A particle in an octomino

· A · ·
· B C D
E F G ·
· · H ·

A to H are unit squares. Bound the lowest eigenvalue λ of the continuum −∇² in the lettered region, with ψ = 0 on its walls. Which shared edges matter most to the lower bound?

Bounds are rounded outwards (lower ones down, upper ones up). Gaps, losses and percentages come from the printed bounds.

Enlarging the region lowers λ, so the enclosing 4×4 box gives λ ≥ π²(1/16 + 1/16) ≥ 1.233. Rounding it into a disc of the same area 8 also lowers it (Faber–Krahn), so λ ≥ 2.4048²π/8 ≥ 2.271. Along a wall-to-wall chord of length ℓ, the kinetic energy is at least π²/ℓ² per unit probability. Summed over the axis-parallel chords through a point, 1/ℓ² is 1/9 + 1/9 = 2/9 in B, C, F and G; 1/9 + 1 = 10/9 in A, D, E and H. So λ ≥ 2π²/9 ≥ 2.193.

The inscribed 2×2 rectangle BCFG gives λ ≤ π²/2 ≤ 4.935. A better trial state mixes the normalized ground states of four rectangles, each extended by zero: u₁ on BCFG (2×2, level 4.935), u₂ on ABF (1×3, level 10.97), u₃ on BCD (3×1, level 10.97) and u₄ on CGH (1×3, level 10.97). Where they overlap, (∫uᵢuⱼ, ∫∇uᵢ·∇uⱼ) is (0.486, 1.74) for u₁u₂, u₁u₃ and u₁u₄; (0.256, 0.563) for u₂u₃ and u₃u₄. These are rounded to the safe side, and ψ = 10u₁ + u₂ + u₃ + u₄ has ∫ψ² ≥ 133.184 and ∫|∇ψ|² ≤ 633.062, so λ ≤ 4.754.

Hersch's method gives each shared edge its own number p, and adds p∫ψ² over that edge to the energy on one side and −p∫ψ² on the other, which changes nothing in total. Each square then separates into intervals with these Robin coefficients at their ends (∞ at walls), and λ is at least the lowest square's level. The table gives each interval's two coefficients and its ground state, with rounded constants and coordinates measured within the square, and adds up the exact levels, each rounded down.

square | x ends: ground state | y ends: ground state | level ≥
A | (∞, ∞): sin(πx) | (−2.4, ∞): sinh(2.36(1−y)) | 9.86 − 5.56 = 4.30
B | (∞, 0.3): sin(1.74x) | (−0.3, 2.4): sin(0.891(1−y) + 0.36) | 3.03 + 0.79 = 3.82
C | (−0.3, 2.4): sin(0.891(1−x) + 0.36) | (0.3, ∞): sin(1.74(1−y)) | 0.79 + 3.03 = 3.82
D | (−2.4, ∞): sinh(2.36(1−x)) | (∞, ∞): sin(πy) | −5.56 + 9.86 = 4.30
E | (∞, −2.4): sinh(2.36x) | (∞, ∞): sin(πy) | −5.56 + 9.86 = 4.30
F | (2.4, −0.3): sin(0.891x + 0.36) | (∞, 0.3): sin(1.74y) | 0.79 + 3.03 = 3.82
G | (0.3, ∞): sin(1.74(1−x)) | (2.4, −0.3): sin(0.891y + 0.36) | 3.03 + 0.79 = 3.82
H | (∞, ∞): sin(πx) | (∞, −2.4): sinh(2.36y) | 9.86 − 5.56 = 4.30

Hence λ ≥ 3.82, set by B, C, F and G. Subdividing tightens this. Each row below uses the optimal p on its grid for the lower bound, and Rayleigh–Ritz with piecewise biquadratic functions for the upper one. Graded parts grow as 1:3:5:… from both ends.

parts per side | numbers p | functions | lower | upper | gap/upper | time
1 | 8 | 17 | 3.84 | 4.27 | 10% | 8 ms
2 equal | 48 | 97 | 3.94 | 4.19 | 6.0% | 10 ms
4 equal | 224 | 449 | 4.04 | 4.16 | 2.9% | 20 ms
8 equal | 960 | 1921 | 4.097 | 4.151 | 1.3% | 90 ms
8 graded | 960 | 1921 | 4.121 | 4.147 | 0.63% | 90 ms
16 graded | 3968 | 7937 | 4.1380 | 4.1453 | 0.18% | 0.4 s

The certificate's 3.82 closes 83% of the gap between Faber–Krahn's 2.271 and the upper bound 4.1453.

The undivided squares give 3.846 with optimal p. Here one edge at a time is held at p = 0, a plain Neumann cut, and the others are re-optimized.

edge | size of its best p | λ ≥ | loss
A–B or C–D or E–F or G–H | 2.49 | 3.504 | 0.342
B–C or B–F or C–G or F–G | 0.31 | 3.773 | 0.073